Delsarte–Yudin and Cohn–Woo three-point bounds for 15 particles on the sphere S⁴ with the Coulomb repulsion 1/r

N = 15 classical particles lie on the unit sphere in ℝ⁵, and r is the chord between two. The energy E sums 1/r over all 105 pairs, and E₀ is its minimum.

Bounds are rounded outwards (lower ones down, upper ones up). The percentages that pairs and triples leave or close come from the printed bounds.

With t = x·y = 1 − r²/2, a pair has f(t) = 1/(2 − 2t)^(1/2). The zonal polynomials of S⁴ are P₁ = t, P₂ = (5t² − 1)/4, P₃ = (7t³ − 3t)/4, P₄ = (21t⁴ − 14t² + 1)/8, … By the addition theorem, each structure factor S_k = 1 + (2/15) Σ_pairs P_k(t) is a sum of squares. For h = Σ c_k P_k,
E = 112.5 c₀ − 7.5 h(1) + Σ_pairs (f − h) + 7.5 Σ_(k≥1) c_k S_k,
so E₀ ≥ 112.5 c₀ − 7.5 h(1) if h ≤ f and c₁, c₂, … ≥ 0.

Where should h touch f? The uniform moments are ⟨t^j⟩ = 0, 1/5, 0, 3/35, … If S₁ to S_m vanished, a particle's 14 partners would have Σ t^j = 15⟨t^j⟩ − 1 = −1, 2, −1, 2/7, … up to j = m. Rule m, the Gauss or Radau quadrature for these sums, puts w partners at each root t of a polynomial. As f's derivatives are nonnegative, its Hermite interpolant there is an h ≤ f. Each has c_k ≥ 0, and proves E₀ ≥ 7.5 Σ w f. The last column is the rule's own 1 + Σ w P_(m+1)(t), which no real configuration can make negative. All entries are calculated from the unrounded t and w.
m | polynomial | t (w) | f(t) | lower bound | S_(m+1)
1 | 14t + 1 | −1/14 (14) | 0.6831 | 71.72 | −2.4
2 | (t + 1)(13t − 1) | −1 (1.93), 1/13 (12.07) | 0.5000, 0.7360 | 73.864 | −1.6
3 | 9t² + 4t − 1 | −0.623 (4.37), 0.178 (9.63) | 0.5551, 0.7801 | 74.543 | 1.0
At m = 4, the rule has a root outside (−1, 1). Rule 3 has S₅ = 2.4, S₆ = 0.68, S₇ = 0.13, S₈ = 1.3, S₉ = 1.2, and nothing negative up to k = 16, so by duality those degrees add nothing.

For an explicit h of degree 3, round the nodes to −0.6, −0.6, 0.2, 0.2 (doubled where h is tangent). Calculated unrounded and shown to 5 decimals, f's divided differences are
order 0: 0.55902, 0.55902, 0.79057, 0.79057
order 1: 0.17469, 0.28944, 0.49411
order 2: 0.14343, 0.25583
order 3: 0.1405
h = 0.55902 + 0.17469(t + 0.6) + 0.14343(t + 0.6)² + 0.1405(t + 0.6)²(t − 0.2)
= 0.70535 + 0.36367t + 0.28393t² + 0.1405t³
= 0.76214 + 0.42389 P₁ + 0.22714 P₂ + 0.08028 P₃.
Here f − h = (t + 0.6)²(t − 0.2)² f⁽⁴⁾(ξ)/24 ≥ 0, h(1) = 1.49345 and E₀ ≥ 74.53.

Could real particles follow rule 3? Call its shells A, B. The polynomials ℓ_a = Σ ℓ_ak P_k that are 1 on shell a and 0 on the others are 0.2226 − 1.2481 P₁, 0.7774 + 1.2481 P₁. Sums of their products would be uniform averages, so a pair in shell c, at t, would carry 15 Σ ℓ_ak ℓ_bk P_k(t)/n_k − ℓ_a(1)δ_bc − ℓ_b(1)δ_ac triangles with the other sides a and b, where n_k = 1, 5 counts harmonics. The table uses the unrounded t and ℓ.
ab on c | Gram determinant | count
AA on A | −0.647 | −0.116
AB on A | 0.331 | 3.481
BB on A | 0.509 | 6.154
AA on B | 0.331 | 1.577
AB on B | 0.509 | 2.788
BB on B | 0.916 | 5.847
The count is negative for AA on A. About one particle, each of its B partners would see others at azimuthal cosines −0.676 (×2.788), 0.151 (×5.847), so (from the unrounded values) their structure factors on S³ would start 0, 0, 0.32, 1.22, 2.39, 0.34.

For three distinct particles x, y, z let u = x·y, v = x·z, p = y·z − uv and q = (1 − u²)(1 − v²). The zonal polynomials of the azimuths about x become Q₀ = 1, Q₁ = p, Q₂ = (4p² − q)/3, Q₃ = 2p³ − pq, Q₄ = (16p⁴ − 12p²q + q²)/5, Q₅ = (16p⁵ − 16p³q + 3pq²)/3, … Averaged over triples, M_k[i, j] = 13⟨u^i v^j Q_k⟩ + ⟨u^(i+j) (1 − u²)^k⟩ is positive semidefinite, by the same addition theorem, and the Gram determinant requires q ≥ p². A semidefinite program adds this up to total degree D, and interval arithmetic verifies its bound.
D | moments | nearest shells t (w) with w > 0.06, uncertified | lower bound | seconds
6 | 22 | −1 (0.1), −0.61 (4.2), −0.1 (0.5), 0.19 (9.2) | 74.5596 | 0.1
8 | 40 | −0.63 (4.1), −0.27 (0.5), 0.16 (7.4), 0.26 (1.9) | 74.5960 | 0.2
10 | 66 | −0.72 (0.1), −0.6 (4.5), −0.01 (0.2), 0.19 (9.3) | 74.5970 | 0.4
12 | 101 | −0.6 (4.6), 0.19 (9.4) | 74.5971 | 4.4
14 | 146 | −0.6 (4.6), 0.19 (9.4) | no gain | 2.9

The best of 1000 numerical descents has, numerically, 2 kinds of site (10 + 5). Its pairs lie at t = −0.817 (×10), −0.499 (×20), −1/4 (×10), 0.165 (×20), 0.204 (×40), 0.336 (×5), where f = 0.5245, 0.5775, 0.6325, 0.7739, 0.7927, 0.8677 (at the unrounded t). Its verified energy gives 74.5971 ≤ E₀ ≤ 74.6447. Random positions average 84.000, so the correlation energy (the amount that the upper bound saves) is 9.355. Pairs alone leave 1.1% of the correlation energy. Triples close 16.3% of that at D = 6, 52.1% at D = 8, 53.1% at D = 10, 53.2% at D = 12 and 53.2% at D = 14, leaving 0.51%.

At D = 8 the gain over pairs (uncertified) falls to 62% without M₀, 31% without M₁ and 59% without M₂. It stays above 95% without any one of q ≥ p², M₃ and M₄. At D = 12, S₁ to S₅ are 0, 0, 0.093, 0.88, 2.4 in the relaxed optimum (where 0 means under 10⁻⁴) and 0, 0.011, 0.0046, 1.3, 1.8 in the trial. On the trial, the certificate's slack comes from penalized triangles (53%), M₂ (18%), pairs off the contacts (14%), M₁ (7%) and smaller terms (8%). No pair's slack can exceed the gap, so interval bounds on it show that a ground state has every r ≥ 0.65.